A moment bootstrap for the attractive Hubbard model on the simple cubic lattice at n = 1

Spin-½ electrons move on an infinite three-dimensional lattice. The bond vectors, in the lattice basis, are (1,0,0), (0,1,0), (0,0,1). Each site has six bonds.

  H = −Σ_bonds t T_ij + Σ_sites (U/2) q_i²,

with T_ij = Σ_σ (c†_iσ c_jσ + h.c.) and q_i = n_i − 1. Here t = 1 and U = −1. There is n = 1 electron per site, and e is the ground-state energy per site. Which families of operators raise the lower bound on e most?

Bounds on e are rounded outwards (lower ones down, upper ones up). Gaps and percentages come from the rounded bounds.

For any operators O_a, the matrix ⟨O_a† O_b⟩ is positive semidefinite. The expectation values (moments) of a ground state averaged over the symmetries of H, particle–hole included, obey this. So the least energy of all symmetric moments that do, and that have the given density, is a lower bound, which a sum of squares certifies. Sites are named by position, so 100 is the site at (1,0,0). The equation of motion
  [c↑(111), H] = −[c↑(011) + c↑(101) + c↑(110) + c↑(112) + c↑(121) + c↑(211)] − (n↓(111) − ½) c↑(111)
suggests which O to try.

Positive density matrices on single bonds, kept throughout, give e ≥ −6.2553. At that optimum the amplitudes g = ⟨c†_i↑ c_j↑⟩ around a site have Σg² = 6 × 0.49957² ≈ 1.497, above Pauli's limit ⟨n↑⟩(1 − ⟨n↑⟩) = 0.500 × 0.500 ≈ 0.250. Operators are taken from windows: those of radius 0 to 2, counted in bonds, around the sites 000 001 hold 2, 12 and 38 sites. Taking as O every c_i and c†_i in the largest window gives −2.7206. That optimum has Σg² = 6 × 0.1866² ≈ 0.209. The site is empty, spin up, spin down or doubly occupied with probabilities 0.482, 0.018, 0.018 and 0.482, for which Cauchy–Schwarz allows 0.018(√0.482 + √0.482)² ≈ 0.035, so no state has these moments. Adding b_iσ = (2n_i,−σ − 1)c_iσ gives −2.5041. With windows of radius 0, 1 and 2 this bound is −6.2553, −2.7123 and −2.5041.

Upper bounds come from trial states. Uncorrelated sites, filled at random so as to minimize just the on-site terms, have energy −0.5. A Hartree–Fock state with no appreciable local spins and about equal densities on all sites gives e ≤ −2.2529. Separate rods holding 2/3 of the bonds, in matrix-product states of bond dimension 50, give e ≤ −1.8540. A gap is the distance from a lower bound to −2.2529, relative to the energy −0.5 + 2.2529 = 1.7529 gained over the uncorrelated sites.

Each round now tries every remaining family and keeps the best. One-site operators fill the window of radius 2, and the others that of radius 1, which has 15 bonds. Here a pair i, j is a bond; a triple i, j, k is any three connected sites; l is two bonds from i; S is the spin. Adjoints and all spin components are included. The 4-site ρ is the density matrix of the sites 000 001 010 011. A ground state also has ⟨[H, O]⟩ = 0, which is tried for number-conserving O of low degree whose equation needs no new moments. Each entry is the rise of the rounded lower bound, in percent of the distance 0.2512 from −2.5041 to the upper bound, and 0 stands for anything under 0.05.
family | new moments at first | round 1 | round 2
{n_i, n_i², S_i, c†_i c_j} | 87 | 0 | 0
{c_i c_i, c_i c_j} | 32 | 0 | 0
q_i c_j | 39 | 0.5 | 0.1
S_i c_j | 50 | 0.6 | kept
c†_i c_j c_j | 39 | 0.1 | 0
S_i S_j | 24 | 0 | 0
S_i b_j | 50 | 0.5 | 0.2
q_i q_j c_k | 350 | 0 | 0
c_i c_j c_k | 148 | 0 | 0
c†_i c_l | 103 | 0 | 0
c_i c_l | 57 | 0 | 0
4-site ρ | 96 | 0 | 0
⟨[H, O]⟩ = 0 | 0 | no equations | no equations

In the ladder each row adds to those above it. The last columns are some uncertified means at one optimum. Sums and limits use their unrounded values.
added | moments | largest matrix | seconds for this solve alone | lower bound | gap | q_i² | T_ij | S_i·S_j | Σg² | its Cauchy–Schwarz limit
bonds only | 7 | 4 | <0.1 | −6.2553 | 228% | 0.521 | 1.998 | −0.359 | 1.497 | 0.250
c_i | 15 | 38 | <0.1 | −2.7206 | 27% | 0.964 | 0.746 | −0.027 | 0.209 | 0.035
b_i | 29 | 76 | <0.1 | −2.5041 | 14% | 0.562 | 0.741 | −0.152 | 0.206 | 0.246
S_i c_j | 79 | 106 | 0.2 | −2.5025 | 14% | 0.556 | 0.742 | −0.045 | 0.206 | 0.247
S_i b_j | 152 | 136 | 0.5 | −2.5019 | 14% | 0.553 | 0.742 | −0.045 | 0.206 | 0.247
all the others at once | 1240 | 310 | 12 | −2.5005 | 14% | 0.540 | 0.743 | −0.047 | 0.207 | 0.248
A spin with six neighbours has Σ_j S_i·S_j ≥ −2. In the row 'b_i', a site holds a spin with probability 0.438, which allows −0.876, yet the sum is −0.914. The later rows respect this to 0.01.

From the bound −2.5019 after round 2, leaving out c_i costs 1.1419; b_i costs 0.0415; S_i c_j costs 0.0010; S_i b_j costs 0.0006.

The gap 0.2476 of the best bound splits among the terms of H by the difference of their uncertified means:
term | coefficient per site | mean in the bound | in the best trial state | part of the gap
q_i² | −0.5 | 0.5401 | 0.5000 | 0.020
T_ij | −3 | 0.7435 | 0.6676 | 0.228

Result: −2.5005 ≤ e ≤ −2.2529, a gap of 14%.